Randomly cut springs in a harmonic diamond lattice: the zero-point energy

Atoms of mass 1 on the infinite diamond lattice have one displacement x each. A site has 4 neighbours. A bond costs ½K(x_i − x_j)², with K = 1. Independently, with probability 1/5, each bond is removed.
Bound the quantum ground-state energy per atom, e, with ħ = 1.

Bounds and ranges, including those in percent, are rounded outwards (lower ends down, upper ends up). Gaps and other percentages come from the printed bounds.

Let ξ = 1 or 0 be the factor on a bond's stiffness, so that ξ_k = ⟨ξᵏ⟩ = 0.8 for every k ≥ 1. With D the force-constant matrix in mass-weighted coordinates, e = ½ tr √D per atom. This is 0.961754 to 0.961808 if every ξ = 1, and 0 if every ξ = 0. It is jointly concave in the ξ's and, as a trace norm, jointly convex in their square roots. By Jensen's inequality, the uniform crystal with ξ = 0.8 gives e ≤ 0.8603, and that with ξ = 0.64 = ⟨√ξ⟩² gives e ≥ 0.7694. The latter is also the energy of two pure domains, up to rounding.

At most μ₀ = 1 mode per atom can have ω > 0. The moments μ_k = tr Dᵏ per atom are sums over closed walks on the springs. Staying on one has the weight K(1/m_i + 1/m_j), and stepping to another at the same atom ±K/m. Using one bond j times brings a factor ξ_j:
μ₁ = 4ξ₁ = 3.2
μ₂ = 8ξ₂ + 12ξ₁² = 14.08
μ₃ = 16ξ₃ + 72ξ₁ξ₂ + 24ξ₁³ = 71.168
μ₄ = 32ξ₄ + 192ξ₁ξ₃ + 108ξ₂² + 312ξ₁²ξ₂ + 24ξ₁⁴ = 387.1744
μ₅ = 64ξ₅ + 480ξ₁ξ₄ + 600ξ₂ξ₃ + 1080ξ₁²ξ₃ + 1200ξ₁ξ₂² + 720ξ₁³ξ₂ = 2204.672

Now 2e sums ω over the modes, and μ_k sums ω²ᵏ. By Hölder's inequality, e ≤ ½√(μ₀μ₁) ≤ 0.8945 and e ≥ ½√(μ₁³/μ₂) ≥ 0.7627. Polynomials that are nonnegative for ω ≥ 0 and have no odd power beyond ω, summed over the modes, do better:
(ω − 1.5)²(ω − 2.5)²(ω² + 8ω + 19.75) = ω⁶ − 20.75ω⁴ + 238.1875ω² − 480ω + 277.734375 ≥ 0, so 960e ≤ 277.734375μ₀ + 238.1875μ₁ − 20.75μ₂ + μ₃, or e ≤ 0.8531.
ω(ω − 1.5)²(ω − 2.5)²(316ω³ + 2528ω² + 7201ω + 7680) = 316ω⁸ − 5597ω⁶ + 36387.25ω⁴ − 129135.9375ω² + 108000ω ≥ 0, so 216000e ≥ 129135.9375μ₁ − 36387.25μ₂ + 5597μ₃ − 316μ₄, or e ≥ 0.8189.

Such polynomials with n double roots need the moments up to μ_2n, and the best roots are Gauss nodes. The moments are exact, from an expansion in the fluctuations of ξ with the listed number of terms.
n | μ_2n/μ_(2n−1) | terms | e ≥ | e ≤ | gap/upper bound | seconds from n − 1 to n
2 | 5.44 | 115 | 0.8202 | 0.8499 | 3.5% | 0.003
3 | 5.88 | 923 | 0.8334 | 0.8445 | 1.3% | 0.007
4 | 6.14 | 7090 | 0.8380 | 0.8430 | 0.59% | 0.03
5 | 6.32 | 53686 | 0.83991 | 0.84244 | 0.30% | 0.2
6 | 6.45 | 402304 | 0.84077 | 0.84222 | 0.17% | 2
7 | 6.56 | 2990084 | 0.84120 | 0.84211 | 0.11% | 22
In all, 0.84120 ≤ e ≤ 0.84211.

The random mixture lies 9.3% to 9.5% above two pure domains. At other probabilities, with n = 6:
probability | μ₁ | μ₂ | e ≥ | e ≤ | excess over domains
0.1 | 3.6 | 16.92 | 0.90336 | 0.90421 | 4.3% to 4.5%
0.25 | 3 | 12.75 | 0.80722 | 0.80927 | 11.9% to 12.2%
0.5 | 2 | 7 | 0.6060 | 0.6166 | 26.0% to 28.3%
0.75 | 1 | 2.75 | 0.33267 | 0.33349 | 38.3% to 38.8%
0.9 | 0.4 | 0.92 | 0.138393 | 0.138414 | 43.88% to 43.92%